Young-diagram inequalities for the SU(3) double comb

For each n ∈ ℤ, the sites aₙ, bₙ and cₙ have three states (colours), P swaps two sites, and

H = Σₙ [P(bₙ, bₙ₊₁) + P(aₙ, bₙ) + P(bₙ, cₙ)].

Bound the ground-state energy per cell, e, in exact rationals.

Bounds and percentage ranges are rounded outwards (lower ends down, upper ends up), but values after ≈ are rounded to the nearest. The gap and percentages come from the printed bounds.

Averaged over n, let x = ⟨P(bₙ, bₙ₊₁)⟩ and y = ⟨P(aₙ, bₙ) + P(bₙ, cₙ)⟩/2, so that e = x + 2y. A block here is two groups of sites, with one coupling inside each and one between them. The sum P(A) of all swaps in a group equals Σ(column − row) over the boxes of its Young diagram, which has at most three rows and is written by row lengths. The swaps across are P(A; B) = P(A ∪ B) − P(A) − P(B), and α⊗β → γ gives the diagrams of A, B and A ∪ B. A block's lowest level, averaged over its images under the lattice's symmetries, is a linear inequality on the means, and a linear program combines these.

Single bonds give x ≥ −1 and y ≥ −1, so e ≥ −1 − 2 = −3. Such blocks of three gain nothing in x and y alone.

Blocks of four sites:
- P(a₁, c₁, b₂; b₁) is least for [21]⊗[1] → [211], at −2 − 0 = −2, so x + 2y ≥ −2 (the last optimum had −3).
Then e = (x + 2y) ≥ −2. An optimal point is x = −2/3, y = −2/3. Such blocks of five or six gain nothing in x and y alone.

All two-group blocks of up to six among seven consecutive sites (ordered a₁, b₁, c₁, a₂, …), with 10 unknowns, stay at −2.

From above, take products of antisymmetrized blocks. A swap is −1 inside one, and between blocks its mean is the chance of equal colours. Periods of 1, 2, 3 and 4 cells were searched.
- Single sites, repeated every two cells: give colour 1 to a₁, c₁, a₂, c₂, colour 2 to b₁ and colour 3 to b₂. Then x = 0 and y = 0, so e ≤ 0.
- Pairs, repeated every two cells: antisymmetrize b₁c₁ in colours {1, 2} and b₂c₂ in colours {2, 3}; give colour 1 to a₂ and colour 3 to a₁. Then x = 1/4 and y = (2×0 − 2×1)/4 = −1/2, so e ≤ −3/4 = −0.75.
- Up to three sites, repeated every cell: antisymmetrize a₁b₁c₁ in a singlet. Then x = 1/3 and y = −1, so e ≤ −5/3 ≈ −1.6667.

Numerically, weighted clusters of 9 sites certify e ≥ −1.839 (1 s for the best cluster tried), and a matrix-product state of bond dimension 32 certifies e ≤ −1.824 (2 s). The gap between the rational bounds −2 and −5/3 is 0.333, about 12% of the best upper bound's depth below the infinite-temperature energy of 1. By the numerical bounds, the rational lower bound's own error is 48 to 53% of that gap.

The matrix-product state has x = 0.014 and y = −0.920 (uncertified).

With coupling J on the y bonds, e = x + 2Jy. Other blocks then matter too:
- P(b₁, a₂, b₃; b₂) is least for [21]⊗[1] → [211], at −2 − 0 = −2, so 2x + y ≥ −2.
- P(b₁, a₂, c₂, b₃; b₂) is least for [22]⊗[1] → [221], at −2 − 0 = −2, tied with [31]⊗[1] → [311], so x + y ≥ −1.

J | optimal x, y | e ≥
0 to 1/2 | −1, 0 | −1
1/2 to 4 | 0, −1 | −2J